Quantum bond vibrations in a C₂₃H₁₃ skeleton with six six-membered rings

In a Su–Schrieffer–Heeger model without Coulomb terms, 23 π electrons in all, each of spin ½, move on 23 carbon atoms, bonded along 1–2–3–4–5–6–7–8–9–10–11–12–13–14–15–16–17–18–19–20–21–22–23–18, 1–10, 3–8, 6–19, 7–16, 9–14. The one-electron matrix h has −t on each of the 28 bonds, and each t is the coordinate of its own untruncated oscillator, with the potential (t − 1)²/κ and the quantum ω. In units of an unstrained bond's hopping, κ = 1 and ω = 0.1. Enclose the ground energy E, counted from the free oscillators' zero-point energy.

Bounds are rounded outwards (lower ones down, upper ones up), and both terms of a bond's energy are rounded so as to lower it. The tables' gaps come from the printed numbers.

At t = 1, det(x + h) = x(x − 1)²(x + 1)²(x¹⁸ − 26x¹⁶ + 282x¹⁴ − 1667x¹² + 5883x¹⁰ − 12746x⁸ + 16746x⁶ − 12620x⁴ + 4801x² − 675). The occupied Hückel levels are −2.616, −2.286, −1.965, −1.838, −1.496, −1.376, −1.245, −1.000, −1.000, −0.836, −0.562, 0, the last singly, which before rounding give −32.437. A Lewis structure that doubles 2–3, 4–5, 6–7, 8–9, 10–11, 12–13, 14–15, 16–17, 18–23, 19–20, 21–22, at t = 2, gives E ≤ −11·3 = −33.

At any geometry the electrons' energy is at least −tr|X|, with X = h − μ, and tr|X| ≤ tr(A + XA⁻¹X)/2 for every matrix A > 0. That is quadratic in the t's, so H lies above a set of softened harmonic oscillators. For μ = 0 and a diagonal A, each atom adds −A/2. A bond gains −ct², with c the mean of 1/A on its two atoms, and its ground energy is −c/(1 − κc) + (ω/2)(√(1 − κc) − 1).
A = 2.6, as in McClelland's bound, gives E ≥ −23·1.3 − 28(0.625 + 0.0108) = −47.7024. Better, take A = 2.4 on the 13 atoms with two bonds and 2.8 on the ten atoms with three bonds:
seven bonds of type 2–2: c = 5/12, 1 − κc = 7/12, energy −0.7143 − 0.0119
twelve bonds of type 2–3: c = 65/168, 1 − κc = 103/168, energy −0.6311 − 0.0109
nine bonds of type 3–3: c = 5/14, 1 − κc = 9/14, energy −0.5556 − 0.01
So E ≥ −(13·2.4 + 10·2.8)/2 − 7·0.7262 − 12·0.642 − 9·0.5656 = −47.4778.

From above, relaxing the bonds to t = 1 + κp, with p the bond order, moves the levels to −4.05, −3.58, −3.14, −2.92, −2.40, −2.17, −1.99, −1.67, −1.53, −1.36, −1.00, 0, at an elastic cost of 9.609. From the unrounded levels, that determinant gives E ≤ −42.017, and mixing in states with one phonon and one electron–hole pair gives E ≤ −42.135 (40 ms). The tables give upper minus lower bound relative to the upper bound's gain over Hückel, here 9.698. The choice A = |X|, with μ at the Fermi level, makes the inequality exact at one geometry, but here μ lies on the half-filled level, so |X| is singular. The first two rows are worked above, and the last bound is a separate certificate with a full matrix A.
A | E ≥ | gap
a number | −47.7024 | 57%
by number of bonds | −47.4778 | 55%
optimized (20 ms) | −42.726 | 6.1%

The optimized A leaves frequencies of 0.19 to 0.80 times ω. Against the determinant it loses 0.709, 28% of that in the potential's minimum and 72% in zero-point energy, while the phonon admixture gains 0.118. Uncertified:
bonds | relaxed t | mean t in the lower bound
1–2 | 1.80 | 1.79
1–10 | 1.46 | 1.46
2–3 | 1.48 | 1.48
3–4, 5–6 | 1.54 | 1.54
3–8, 13–14 | 1.55 | 1.55
4–5, 22–23 | 1.75 | 1.74
6–7, 16–17 | 1.60 | 1.59
6–19 | 1.44 | 1.44
7–8 | 1.53 | 1.52
7–16 | 1.45 | 1.44
8–9 | 1.51 | 1.51
9–10 | 1.56 | 1.55
9–14 | 1.50 | 1.49
10–11 | 1.59 | 1.58
11–12 | 1.65 | 1.65
12–13 | 1.69 | 1.67
14–15 | 1.58 | 1.56
15–16 | 1.58 | 1.57
17–18 | 1.57 | 1.56
18–19 | 1.53 | 1.53
18–23 | 1.52 | 1.52
19–20 | 1.58 | 1.58
20–21 | 1.72 | 1.71
21–22 | 1.57 | 1.58

one change | range of relaxed t | E ≥, optimized A | E ≤ | gap
ω = 0.03 | as above | −42.362 | −42.054 | 3.2%
ω = 0.3 | as above | −43.676 | −42.334 | 14%
ω = 0.5 | as above | −44.549 | −42.500 | 20%
ω = 1 | as above | −46.563 | −42.831 | 36%
κ = 0.1 | 1.05 to 1.08 | −33.522 | −33.410 | 12%
κ = 0.2 | 1.09 to 1.15 | −34.561 | −34.382 | 9.2%
κ = 0.3 | 1.14 to 1.23 | −35.592 | −35.353 | 8.2%
κ = 1.2 | 1.53 to 1.97 | −44.759 | −44.072 | 5.9%
κ = 1.5 | 1.65 to 2.24 | −47.814 | −46.978 | 5.7%